Bounds on the pair-binding energy of a 12-site piece of the triangular lattice in the attractive Hubbard model

The sites, with one orbital each, lie on a triangular grid:

 1
   2   3   4
 5       6   7   8
   9  10      11
    12

The 16 nearest-neighbour bonds are 1–2–3–4, 6–7–8, 9–10, 2–5, 3–6, 4–6, 4–7, 5–9, 6–10, 7–11, 8–11, 9–12 and 10–12. The Hamiltonian is H = −t Σ hᵢⱼ + U Σ nᵢ↑nᵢ↓, where hᵢⱼ = Σσ (c†ᵢσ cⱼσ + h.c.) hops along a bond. Here t = 1 and U = −3, so energies are in units of t.

E(N) is the lowest energy of this finite lattice model with N electrons and any spin. We bound Δ = E(12) + E(10) − 2E(11).

Bounds are rounded outwards (lower ones down, upper ones up). Differences and percentages come from the printed numbers.

The one-electron levels are −3.0416, −2.2143, −1.7232, −1.3481, −0.1965, 0.3598, 0.5392, 1, 1.1466, 1.5500, 1.6751 and 2.2530, so 11 free electrons leave an open shell, with one in the orbital at 0.3598. Site by site, the frontier orbital is (0.42, −0.15, −0.60, 0.15, 0.23, 0.21, 0.33, −0.24, 0.07, 0.04, −0.24, −0.29) at 0.3598.

energy | N = 10 | N = 11 | N = 12 | second difference
free electrons | −17.0474 | −16.6876 | −16.3278 | 0.0000
least interaction energy | −15 | −15 | −18 | −3
best determinant found (upper bounds) | −24.022 | −24.994 | −26.453 | −0.487
Lanczos vector (upper bounds) | −25.275 | −26.109 | −27.754 | −0.811

The Lanczos vectors have spins 0, 1/2 and 0. To prove Δ < 0, a lower bound on E(11) must exceed the mean of its neighbours' upper bounds, −26.5145. For each N we minimize ⟨H⟩ over moments for which ⟨A†B⟩ is a positive semidefinite matrix and ⟨A†(Σnᵢ − N)⟩ = 0, averaging over the symmetry (8↔11), and verify the dual solution in interval arithmetic. For N = 11 every multiplet has a member with total Sᶻ = ½, so that is fixed too. Rung 0 draws A and B from 1, cᵢσ, nᵢ, nᵢ↑nᵢ↓, cᵢ↑cᵢ↓ and the spins Sᵢ, and each later rung adds a family, all together with adjoints, spin-rotated images and i ↔ j.

rung | added | most moments | seconds | E(10) ≥ | E(11) ≥ | E(12) ≥ | Δ ≥ | Δ ≤
0 | – | 758 | 0.7 | −32.048 | −31.688 | −34.328 | −14.158 | 10.347
1 | nᵢ↓cᵢ↑ on the 12 sites | 1092 | 1.0 | −26.027 | −27.098 | −28.781 | −2.590 | 1.167
2 | c†ⱼ↓cᵢ↑cᵢ↓ on the 16 bonds | 2833 | 10 | −25.883 | −26.819 | −28.559 | −2.224 | 0.609

No rung decides the sign of Δ, which the trial states put at −0.811. The last brackets on the three energies are 0.608, 0.710 and 0.805 wide, which makes that on Δ 2.833 wide, or 349% of the trial states' |Δ|.

Rung 2 gives these bounds when it is told less about the sector. With only the mean number fixed, it admits an equal mixture of 10 and 12 electrons, so no list of operators could prove Δ < 0.

rung 2 with | E(10) ≥ | E(11) ≥ | E(12) ≥ | Δ ≥ | Δ ≤
no condition on Sᶻ | −25.883 | −27.304 | −28.559 | −2.224 | 1.579
only ⟨Σnᵢ⟩ = N | −25.890 | −27.308 | −28.561 | −2.233 | 1.587

These are some of the last rung's uncertified moments, with the symmetry-averaged trial states' in brackets.

moment | N = 10 | N = 11 | N = 12
⟨n₁⟩ | 0.994 (1.384) | 1.297 (1.698) | 1.607 (1.737)
⟨n₂⟩ | 1.004 (0.903) | 0.992 (0.901) | 0.964 (0.878)
⟨n₃⟩ | 0.805 (0.644) | 0.957 (1.067) | 1.087 (1.375)
⟨n₄⟩ | 0.681 (0.614) | 0.737 (0.592) | 0.817 (0.721)
⟨n₅⟩ | 1.072 (1.389) | 1.208 (1.438) | 1.364 (1.535)
⟨n₆⟩ | 0.785 (0.723) | 0.827 (0.729) | 0.869 (0.824)
⟨n₇⟩ | 0.780 (0.692) | 0.832 (0.799) | 0.878 (0.857)
Σ⟨nᵢ↑nᵢ↓⟩ | 3.504 (3.270) | 3.886 (3.615) | 4.607 (4.374)

Around other electron numbers, rung 2 gives:

N | E(N) ≥ | E(N) ≤ | Δ ≥ | trial Δ | Δ ≤
7 | −20.001 | −19.471 | – | – | –
8 | −22.509 | −22.156 | 0.540 | 1.650 | 2.356
9 | −23.771 | −23.191 | −2.010 | −1.049 | 0.111
10 | −25.883 | −25.275 | −0.040 | 1.250 | 2.466
11 | −26.819 | −26.109 | −2.224 | −0.811 | 0.609
12 | −28.559 | −27.754 | −0.594 | 1.076 | 2.686
13 | −29.283 | −28.323 | −2.591 | −1.004 | 0.916
14 | −30.678 | −29.896 | −0.735 | 1.283 | 2.847
15 | −31.244 | −30.186 | – | – | –